Free energy of the three-state Potts model with couplings of both signs on the NiAs net with two types of bond

The infinite NiAs net has sites A, B, C and D in each cell (x,y,z). With a bare letter meaning cell 0, the bonds of type 1 are the translates of A–B, A–B(1,0,0), A–B(0,1,0), B–C, B–C(1,0,0) and B–C(0,1,0); those of type 2 are the translates of A–D(0,0,−1), A–D(1,0,−1), A–D(0,1,−1), C–D, C–D(−1,0,0) and C–D(0,−1,0). Each site has one of the colours a, b, c, and δᵢⱼ is 1 for equal colours and 0 otherwise. The Boltzmann weight has a factor (10/11)^δᵢⱼ for each bond of type 1 and 2^δᵢⱼ for each bond of type 2. Z sums these weights on a box of N sites with free boundaries. Bound p = lim (ln Z)/N, which is −βf per site.

Bounds are rounded outwards (lower ones down, upper ones up). Gaps and percentages come from the printed numbers.

Give the states a, b, c independent probabilities (5/7, 1/7, 1/7) on A and C; (1/4, 3/8, 3/8) on B; (5/6, 1/12, 1/12) on D. By Gibbs–Bogoliubov, p is at least any state's entropy plus its mean log weight, here 0.81023 + (3/7) ln(10/11) + (13/14) ln 2, so p ≥ 1.4130.

Order the sites by z, then y, then x, then letter, and write the weight as a product of one factor W per site, which depends on that site and on a few earlier ones, its shield. Summing over the last site turns its W into a number R(shield), and so on backwards, so each site multiplies Z by between min R and max R. Moving a positive factor from some sites in one W to their translates in another leaves p unchanged, and can make R more even. Each site is numbered 0, and its shield 1, 2, … is the first k of its list, but always includes those before the semicolon, with which it interacts.
A: D(0,1,−1), D(1,0,−1), D(0,0,−1); A(−1,0,0), A(1,−1,0), A(0,−1,0), D(1,−1,0), D(1,1,−1), D(−1,0,0)
B: A, A(−1,0,0), A(0,−1,0); D(−1,0,0), D(1,−1,0), D(0,−1,0), B(−1,0,0), B(1,−1,0), B(0,−1,0)
C: B, D(−1,0,0), B(−1,0,0), D(0,−1,0), B(0,−1,0); D(1,−1,0), D(2,−1,0), B(1,−1,0), D(3,−1,0)
D: C; D(1,−1,0), D(−1,0,0), D(0,−1,0), B, D(2,−1,0), B(1,−1,0), D(3,−1,0), D(−2,0,0)
Shield states are listed up to permuting the colours.

With nothing moved, only the sites that interact with site 0 matter.
A: W = 2^(δ₀₁ + δ₀₂ + δ₀₃), so R(aaa) = 8 + 2 = 10, R(aab) = R(aba) = R(abb) = 4 + 2 + 1 = 7, R(abc) = 3×2 = 6.
B: W = (10/11)^(δ₀₁ + δ₀₂ + δ₀₃), so R(aaa) = 0.751 + 2 = 2.751, R(aab) = R(aba) = R(abb) = 0.8264 + 0.9091 + 1 ≈ 2.736, R(abc) = 3×0.909 = 2.727.
C: W = (10/11)^(δ₀₁ + δ₀₃ + δ₀₅) · 2^(δ₀₂ + δ₀₄). The 41 sums run from R(aaabb) = 1.653 + 1.818 + 1 = 4.471 to R(ababa) = 0.751 + 4.000 + 1 = 5.751.
D: W = 2^δ₀₁, and R = 2 + 2 = 4 always.
Hence, rounding outwards, 6 × 2.727 × 4.471 × 4 ≤ e^(4p) ≤ 10 × 2.752 × 5.752 × 4, and 1.419 ≤ p ≤ 1.613.

At k = 2, move factors from 1,2 of A to 0,2 of D and 2,4 of C to 0,2 of D.
A: W = 2^(δ₀₁ + δ₀₂ + δ₀₃) · (5/6)^δ₁₂, so R(aaa) = 20/3 + 2×5/6 = 25/3, R(aab) = 10/3 + 5/3 + 5/6 = 35/6, R(aba) = R(abb) = 4 + 2 + 1 = 7, R(abc) = 3×2 = 6.
B: W = (10/11)^(δ₀₁ + δ₀₂ + δ₀₃), so R(aaa) = 0.751 + 2 = 2.751, R(aab) = R(aba) = R(abb) = 0.8264 + 0.9091 + 1 ≈ 2.736, R(abc) = 3×0.909 = 2.727.
C: W = (10/11)^(δ₀₁ + δ₀₃ + δ₀₅) · 2^(δ₀₂ + δ₀₄) · (6/7)^δ₂₄. The 41 sums run from R(aaaaa) = 2.576 + 2×0.857 = 4.290 to R(ababa) = 0.644 + 3.429 + 0.857 = 4.930.
D: W = 2^δ₀₁ · (6/5)^δ₀₂ · (7/6)^δ₀₂, so R(aa) = 14/5 + 2 = 24/5, R(ab) = 2 + 7/5 + 1 = 22/5.
Hence, rounding outwards, 35/6 × 2.727 × 4.290 × 22/5 ≤ e^(4p) ≤ 25/3 × 2.752 × 4.930 × 24/5, and 1.426 ≤ p ≤ 1.575.

At k = 4, move factors from 1,2 of A to 0,2 of D; 1,3 of A to 0,4 of D; 2,3 of A to 0,3 of D; 1,2 of C to 0,4 of B; 2,4 of C to 0,2 of D; 1,3 of D to 0,2 of C and 1,4 of D to 0,4 of C.
A: W = 2^(δ₀₁ + δ₀₂ + δ₀₃) · (11/13)^(δ₁₂ + δ₁₃ + δ₂₃), so R(aaaa) = R(aaab) = 4.8466 + 2×0.6058 ≈ 6.058, R(abca) = R(abcb) = R(abcc) = 3×2.000 = 6.000, and otherwise R = 5.923.
B: W = (10/11)^(δ₀₁ + δ₀₂ + δ₀₃) · (20/21)^δ₀₄, so R(aaaa) = 0.716 + 2 = 2.716, R(aaab) = 0.7513 + 0.9524 + 1 ≈ 2.704, R(aaba) = R(abaa) = R(abbb) = 0.787 + 0.909 + 1 = 2.696, R(aabb) = R(abab) = R(abba) = 0.826 + 0.866 + 1 = 2.692, R(aabc) = R(abac) = R(abbc) = 0.8264 + 0.9091 + 0.9524 ≈ 2.688, R(abca) = R(abcb) = R(abcc) = 0.866 + 2×0.909 = 2.684.
C: W = (10/11)^(δ₀₁ + δ₀₃ + δ₀₅) · 2^(δ₀₂ + δ₀₄) · (21/20)^δ₁₂ · (5/6)^δ₂₄ · (19/18)^(δ₀₂ + δ₀₄). The 41 sums run from R(abbbb) = 0.758 + 3.069 + 0.833 = 4.660 to R(ababa) = 0.626 + 3.714 + 0.833 = 5.173.
D: W = 2^δ₀₁ · (13/11)^(δ₀₂ + δ₀₃ + δ₀₄) · (6/5)^δ₀₂ · (18/19)^(δ₁₃ + δ₁₄), so R(aaaa) = 3.5555 + 2×0.8975 ≈ 5.351, R(aaab) = R(aaba) = 5.243, R(aabb) = 5.233, R(aabc) = 5.200, R(abaa) = 2.5071 + 1.2728 + 0.8975 ≈ 4.677, R(abab) = R(abba) = 4.774, R(abac) = R(abca) = 4.702, R(abbb) = 4.981, R(abbc) = R(abcb) = 4.858, R(abcc) = 4.815.
Hence, rounding outwards, 5.923 × 2.683 × 4.660 × 4.677 ≤ e^(4p) ≤ 6.059 × 2.716 × 5.174 × 5.351, and 1.461 ≤ p ≤ 1.531.

Next, arbitrary moved factors are optimized for each side separately, the lower one by a local search. The upper bound is then the Markov entropy decomposition, which replaces the entropy per site by that of a site given its shield. Gaps are relative to Δ = p − 1.3975, the gain over uniformly random states, which is 0.0943 at the midpoint of the best bounds.
k | shield states | p ≥ | p ≤ | gap/Δ | time
1 | 52 | 1.435 | 1.613 | 189% | 0.1 s
2 | 53 | 1.441 | 1.554 | 120% | 0.1 s
3 | 56 | 1.451 | 1.542 | 97% | 0.2 s
4 | 83 | 1.468 | 1.519 | 54% | 0.3 s
5 | 164 | 1.471 | 1.515 | 47% | 0.4 s
6 | 488 | 1.485 | 1.499 | 15% | 0.6 s
7 | 1,460 | 1.4883 | 1.4958 | 8.0% | 2 s
8 | 4,376 | 1.4890 | 1.4950 | 6.4% | 17 s
9 | 13,124 | 1.4895 | 1.4941 | 4.9% | 14 s

The Bethe approximation, 1.4840, lies 5.8% of Δ below the best lower bound. At k = 6, the upper bound is 1.613 with nothing moved, no better with one-site factors, 1.503 with pairs and 1.499 with triples, as with all factors.

The local distribution that attains the k = 9 upper bound has, uncertified, ⟨δᵢⱼ⟩ = 0.287 on type 1 and ⟨δᵢⱼ⟩ = 0.544 on type 2, against 0.286 and 0.619 in the product state. With the weight 2^(δᵢⱼ) changed to w^(δᵢⱼ), w = 5/3 gives p ≤ 1.3564 and w = 12/5 gives p ≤ 1.6592. As p is convex in ln w, with slope (3/2)⟨δᵢⱼ⟩ on type 2, chords to p ≥ 1.4895 prove 0.48 ≤ ⟨δᵢⱼ⟩ ≤ 0.63, averaged over bonds of type 2.